Temple and Lehmann bounds for a sum of two powers in the d wave

In the continuum in three dimensions, H = −∇² + V(r) (ħ = 1, mass ½), with V(r) = r^(5/2) + r. Bound the lowest level E with ℓ = 2, using N-term polynomials in r times r³ e^(−2.5r) or in r² times r³ e^(−0.7r²) as reduced radial functions. Errors are relative to the kinetic energy.

Bounds are rounded outwards (lower ones down, upper ones up), and Temple's parameter ρ is rounded down. Errors and the gap come from the printed numbers.

Temple's bound, E ≥ ⟨H⟩ − σ²/(ρ − ⟨H⟩) with σ² = ⟨H²⟩ − ⟨H⟩², follows from (H − E)(H − ρ) ≥ 0. It needs a ρ above ⟨H⟩ and no higher than the rest of this sector's spectrum. Interval arithmetic shows V ≥ −0.409 + 2.0164r². That harmonic potential, a constant plus b²r² with b = 1.42, adds b(4n + 7) to that constant for n nodes. It therefore has its second level at −0.409 + 1.42·11 ≈ 15.211, so take ρ = 15.2. For reference, node counting gives 9.70188091 < E < 9.70188092, with a kinetic energy near 4.88. The tables give the N-term Ritz upper bound, that state's variance and Temple bound, and Lehmann's lower bound. Brackets give errors from the middle of the node count's interval.

For u = r³ e^(−2.5r), Hu/u = 15/r − 6.25 + r + r^(5/2). ⟨1/r⟩ = 5/6 ≈ 0.833333, ⟨r⟩ = 7/5 = 1.4 and ⟨r^(5/2)⟩ = 153153√5 √π/204800 ≈ 2.96385, so ⟨H⟩ ≈ 10.61385. The square is 225/r² − 187.5/r + 69.0625 − 12.5r + 30r^(3/2) + r² − 12.5r^(5/2) + 2r^(7/2) + r⁵, so ⟨H²⟩ ≈ 187.5000 − 156.2500 + 69.0625 − 17.5000 + 52.3031 + 2.2400 − 37.0481 + 11.2626 + 17.7408 ≈ 129.311 and σ² ≈ 16.657. Temple subtracts 16.657/4.5862 ≈ 3.632.
With u normalized and ru added, the matrices of 1, H and H² are S ≈ [[1, 1.4], [1.4, 2.24]], H ≈ [[10.6138, 14.1213], [14.1213, 23.8577]] and G ≈ [[129.311, 150.332], [150.332, 279.929]]. From the unrounded entries, Ritz's equation is λ² − 28.9039λ + 192.183 ≈ 0. Lehmann's bound, the best Temple bound in the span, is the root below ρ of det(G − ρH − λ(H − ρS)), here λ² − 47.6831λ + 329.684 ≈ 0.
N | Ritz | its σ² | its Temple bound | Lehmann
1 | 10.62 (19%) | 16.66 | 6.98 (56%) | 6.98 (56%)
2 | 10.37 (14%) | 10.18 | 8.26 (30%) | 8.39 (27%)
3 | 9.797 (1.9%) | 2.98 | 9.24 (9.5%) | 9.46 (5.0%)
4 | 9.793 (1.9%) | 3.12 | 9.21 (10%) | 9.46 (5.0%)
6 | 9.7088 (0.14%) | 0.448 | 9.627 (1.5%) | 9.670 (0.65%)
8 | 9.7039 (0.041%) | 0.147 | 9.677 (0.51%) | 9.691 (0.22%)
At N = 8 (50 ms), the Ritz state's innermost 1% of probability carries 5% of σ², and its outermost 1% carries 86%.

For u = r³ e^(−0.7r²), Hu/u = 9.8 + r − 1.96r² + r^(5/2). ⟨r⟩ = 16√35/(35√π) ≈ 1.5258471, ⟨r²⟩ = 5/2 = 2.5 and ⟨r^(5/2)⟩ ≈ 3.2772594, so ⟨H⟩ ≈ 9.7031065. The square is 96.04 + 19.6r − 37.416r² + 19.6r^(5/2) − 3.92r³ + 2r^(7/2) + 3.8416r⁴ − 3.92r^(9/2) + r⁵, so ⟨H²⟩ ≈ 96.040000 + 29.906604 − 93.540000 + 64.234284 − 17.089488 + 11.760225 + 30.870000 − 43.587550 + 15.569869 ≈ 94.163944 and σ² ≈ 0.013668. Temple subtracts 0.013668/5.4969 ≈ 0.002486.
Adding r²u gives S ≈ [[1, 2.5], [2.5, 8.03571]], H ≈ [[9.70311, 24.2288], [24.2288, 88.1133]] and G ≈ [[94.1639, 234.709], [234.709, 1012.18]]. From the unrounded entries, Ritz's equation is λ² − 25.166692λ + 150.04435 ≈ 0. Lehmann's is λ² − 25.48639λ + 153.1319 ≈ 0.
N | Ritz | its σ² | its Temple bound | Lehmann
1 | 9.70311 (0.025%) | 0.0137 | 9.7006 (0.026%) | 9.7006 (0.026%)
2 | 9.70303 (0.024%) | 0.0134 | 9.7005 (0.028%) | 9.7006 (0.026%)
3 | 9.7018912 (0.00021%) | 0.000195 | 9.701855 (0.00053%) | 9.701856 (0.00051%)
4 | 9.70188187 (0.000020%) | 0.0000268 | 9.7018769 (0.000082%) | 9.7018769 (0.000082%)
6 | 9.70188113 (4.4×10⁻⁶%) | 8.75×10⁻⁶ | 9.7018795 (0.000029%) | 9.7018795 (0.000029%)
At N = 6 (50 ms), the Ritz state's innermost 1% of probability carries 57% of σ², and its outermost 1% carries 13%. The node count's ρ = 15.45 would take Lehmann's bound to 9.7018796 (0.000027%).

With ρ = 15.2, the tables give at best 9.7018795 ≤ E ≤ 9.70188113, a gap of 0.000033%.